Weighted clusters for the spin-1/2 ring-exchange model on the deltoidal trihexagonal lattice with centred squares, J = (1, 1, 1, 1, 1), K = 0.5

Spins 1/2 sit on the infinite deltoidal trihexagonal lattice with centred squares. Its 2D cell has twelve sites (A, B1 to B3, C1, C2, D1 to D6), and B1(−1,1) is B1 shifted by (−1,1) cells. Each cell's 36 bonds form five symmetry classes:
class 1, J₁ = 1: A–B1, A–B1(−1,1), A–B2, A–B2(0,1), A–B3, A–B3(−1,0) (making a connected net)
class 2, J₂ = 1: B1–C1, B1–C2, B2–C1, B2–C2(−1,0), B3–C1(0,1), B3–C2 (making a connected net)
class 3, J₃ = 1: B1–D1, B1–D2, B1–D3, B1–D5, B2–D1, B2–D2(−1,0), B2–D4(−1,0), B2–D6(0,−1), B3–D3(0,1), B3–D4, B3–D5, B3–D6 (spokes, making a connected net)
class 4, J₄ = 1: C1–D1, C1–D3, C1–D6(0,−1), C2–D2, C2–D4, C2–D5 (spokes, making three-arm stars)
class 5, J₅ = 1: A–D1, A–D2(−1,1), A–D3(−1,1), A–D4(−1,0), A–D5, A–D6 (spokes, making six-arm stars)
H = Σ J Sᵢ·Sⱼ + K Σ R counts each bond once, with K = 0.5 and ħ = 1. Each cell has a term R on the rings A–B1(−1,1)–C1(−1,1)–B3(−1,0), A–B1(−1,1)–C2(−1,1)–B2(0,1), A–B1–C1–B2, A–B1–C2–B3, A–B2–C2(−1,0)–B3(−1,0) and A–B2(0,1)–C1(0,1)–B3. It is the cyclic permutation of the four spins plus its inverse. Bound the ground-state energy per site, e.

Bounds are rounded outwards (lower ones down, upper ones up), and a tiny safety margin can shift even round values. Unless stated otherwise, gaps and percentages come from the printed numbers.

Let c₁, c₂, c₃, c₄, c₅ be the means of ⟨S·S⟩ over each class and r that of ⟨R⟩ over the rings. Then e = 0.5 c₁ + 0.5 c₂ + c₃ + 0.5 c₄ + 0.5 c₅ + 0.25 r. One bond has S·S = −3/4, 1/4 at total spin 0, 1, with levels −0.75, 0.25. R lies between −2 and 2. Term by term, e ≥ −3 × 0.75 − (1/2) × 1 = −2.7500.

Any state bounds e from above. These repeat a unit along the given cell vectors, perhaps with commuting or disjoint gates on top, so that interval arithmetic can evaluate them on the infinite lattice.
optimized unit | repeated by | e ≤
twelve unentangled spins | (1,0) (0,1) | −0.3574
two 12-site clusters | (1,0) (1,−2) | −0.5377
two 12-site clusters joined by five 4-site and one 3-site gate | (1,0) (1,−2) | −0.5830

For Anderson's cluster bound, spread one cell's total couplings, 6 for c₁, 6 for c₂, 12 for c₃, 6 for c₄, 6 for c₅ and 3 for r, over the matching terms in a cluster, to make an operator W. Averaged over its symmetry copies, ⟨W⟩ = 12e in the ground state, so e ≥ λ/12 for its lowest eigenvalue λ. The weights can be tuned, and other terms added with weights that cancel over equivalent places, since neither changes that average. These are six of 48 clusters tried with tuned weights, each the best trade-off of bound and simplicity in its size range, except V, picked as a weaker contrast:
I, a triangle with four of its 15 neighbours: A, B2, D1, C1, B1, D4(−1,0), B3(−1,0)
II, a square with five of its 19 neighbours: A, B1, C1, B2, B3(0,−1), D3, D6(0,−1), A(0,−1), A(1,−1)
III, B1 with its eight neighbours and two further sites: B1, A(1,−1), D2, D3, C1, C2, A, D1, D5, B2, B3
IV, B1 with its eight neighbours and four further sites: B1, C1, C2, A, A(1,−1), D1, D2, D3, D5, B2, B3, B2(1,0), B3(0,−1)
V, C1 with its six neighbours and six further sites: C1, D1, D3, D6(0,−1), B1, B2, B3(0,−1), A, A(0,−1), A(1,−1), C2, C2(−1,0), C2(0,−1)
VI, B1 with its eight neighbours and six further sites: B1, C1, C2, A, A(1,−1), D1, D2, D3, D5, B2, B3, B2(1,0), B3(0,−1), A(1,0), A(0,−1)

The table has certified lower bounds on e, with the number of free weights in brackets. The gap is from a row's best bound to the best trial state's energy, relative to 0.6455, that state's depth below the infinite-temperature energy 0.0625.
cluster | sites | bonds by class | equal weights | tuned weights | added pair terms | added four-site terms | gap | seconds
I | 7 | 3+2+4+1+2 | −1.2445 | −1.1540 (7) | −1.1226 (9) | −1.0471 (35) | 72% | 0.2
II | 9 | 6+3+4+2+2 | −0.9643 | −0.9565 (5) | −0.9495 (10) | −0.9475 (93) | 56% | 0.4
III | 11 | 4+4+6+4+4 | −1.0113 | −0.8885 (7) | −0.8859 (11) | −0.8500 (107) | 41% | 7
IV | 13 | 6+6+8+4+4 | −0.8828 | −0.8336 (3) | −0.8229 (4) | not run | 37% | 1
V | 13 | 6+6+6+3+3 | −0.9216 | −0.9205 (1) | −0.8936 (2) | −0.8901 (5) | 48% | 3
VI | 15 | 10+6+8+4+4 | −0.8618 | −0.8056 (5) | −0.8030 (10) | not run | 34% | 17
On VI, tuned weights close 20% of the gap from −0.8618 and added pair terms 0.93%. The 11 sites of III beat the 13 of V by 0.0401.

Number the sites of VI from 1 to 15. Each row's terms share its weight evenly.
for | terms | equal weight | mean in a ground state of that W | tuned weight
c₁ | 1–4, 1–5 | 1.2 | 0.071 | 4.4
c₁ | 4–10, 4–11, 5–12, 5–13 | 2.4 | 0.055 | 0.7
c₁ | 10–15, 11–14, 12–14, 13–15 | 2.4 | −0.060 | 0.9
c₂ | 1–2, 1–3 | 2 | −0.200 | 5
c₂ | 2–10, 2–13, 3–11, 3–12 | 4 | −0.341 | 1
c₃ | 1–6, 1–7, 1–8, 1–9 | 6 | −0.232 | 10.1
c₃ | 6–10, 7–12, 8–13, 9–11 | 6 | −0.252 | 1.9
c₄ | 2–6, 2–8, 3–7, 3–9 | 6 | −0.016 | 6
c₅ | 4–6, 4–9, 5–7, 5–8 | 6 | −0.457 | 6
r | 4–1–2–10, 4–1–3–11, 5–1–2–13, 5–1–3–12 | 2 | −0.682 | 2.5
r | 14–12–3–11, 15–10–2–13 | 1 | −1.547 | 0.5
Equal weights let r be −1.547 on 14–12–3–11 but −0.682 on the equivalent 4–1–2–10. Tuning gives these two terms the weights 0.25 and 0.63, and both means become −0.968 in a mixture of the tuned W's lowest states. For total Sᶻ = 1/2, 3/2, 5/2, 7/2, 9/2, W's lowest levels are −9.6692, −9.6692, −9.5626, −8.0602, −6.1586, and no other sector goes below the least of them. With these rounded weights, interval Cholesky factorization proves W ≥ −9.6693, so e ≥ −0.8058. The table's −0.8056 comes from a separate certificate, with the weights tuned to seven decimals.

That optimum still tells apart operators that the lattice makes equivalent. Added terms equalize the sets (a), (b) and (c) in turn, each the best of up to four tried, using three of the five further free weights.
set | added terms | mean just before its turn | weight
(a) | S·S on 2–4, 2–5, 3–4, 3–5 | 0.108 | 0.67
(a) | S·S on 2–15, 3–14 | 0.055 | −0.67
(b) | S·S on 1–10, 1–11, 1–12, 1–13 | 0.090 | 0.28
(b) | S·S on 10–13, 11–12 | 0.039 | −0.28
(c) | S·S on 1–14, 1–15 | −0.003 | −0.25
(c) | S·S on 4–12, 4–13, 5–10, 5–11 | 0.016 | 0.25
The eleven earlier weights are now 4.68, 0.81, 0.51, 5.32, 0.68, 9.95, 2.05, 6, 6, 2.57, 0.43. With this rounding, W ≥ −9.6401, so e ≥ −0.8034, a gain of 0.0024. With unrounded weights, the three steps bring 63%, 28% and 9% of the gain. The table's −0.8030 comes from a separate certificate, with all ten free weights tuned to seven decimals.

The best lower bound is the table's entry for VI with added pair terms, whose certificate isn't printed. So −0.8030 ≤ e ≤ −0.5830, which is 0.2256 to 0.4456 below the unentangled state's −0.3574.
uncertified mean | optimum of cluster VI | best trial state | difference × coefficient in e
c₁ | −0.0931 | 0.1049 | 0.0990
c₂ | −0.2126 | −0.3411 | −0.0643
c₃ | −0.1401 | −0.2303 | −0.0902
c₄ | −0.1892 | 0.1415 | 0.1654
c₅ | −0.3524 | −0.2945 | 0.0290
r | −0.9565 | −0.6330 | 0.0809
The last column adds up to 0.2198, which differs from cluster VI's gap of 0.2200 owing to rounding.

Retuning cluster IV, without added terms, at other values of K gives these bounds, beside some of its uncertified means:
K | e ≥ | r
−0.1 | −0.6001 | −0.02
0.1 | −0.6417 | −0.67
0.3 | −0.7256 | −1.02
0.7 | −0.9481 | −1.16
0.9 | −1.0657 | −1.19
1.3 | −1.3068 | −1.22
Used as a trial state at another K, the original ground state has energy e + (0.5 r)(K − 0.5), which can't be below that row's bound. Since e ≤ −0.5830, K = 1.3 gives r ≥ (−1.3068 + 0.5830)/0.4 ≥ −1.810 and K = −0.1 gives r ≤ (−0.6001 + 0.5830)/(−0.3) ≤ 0.057.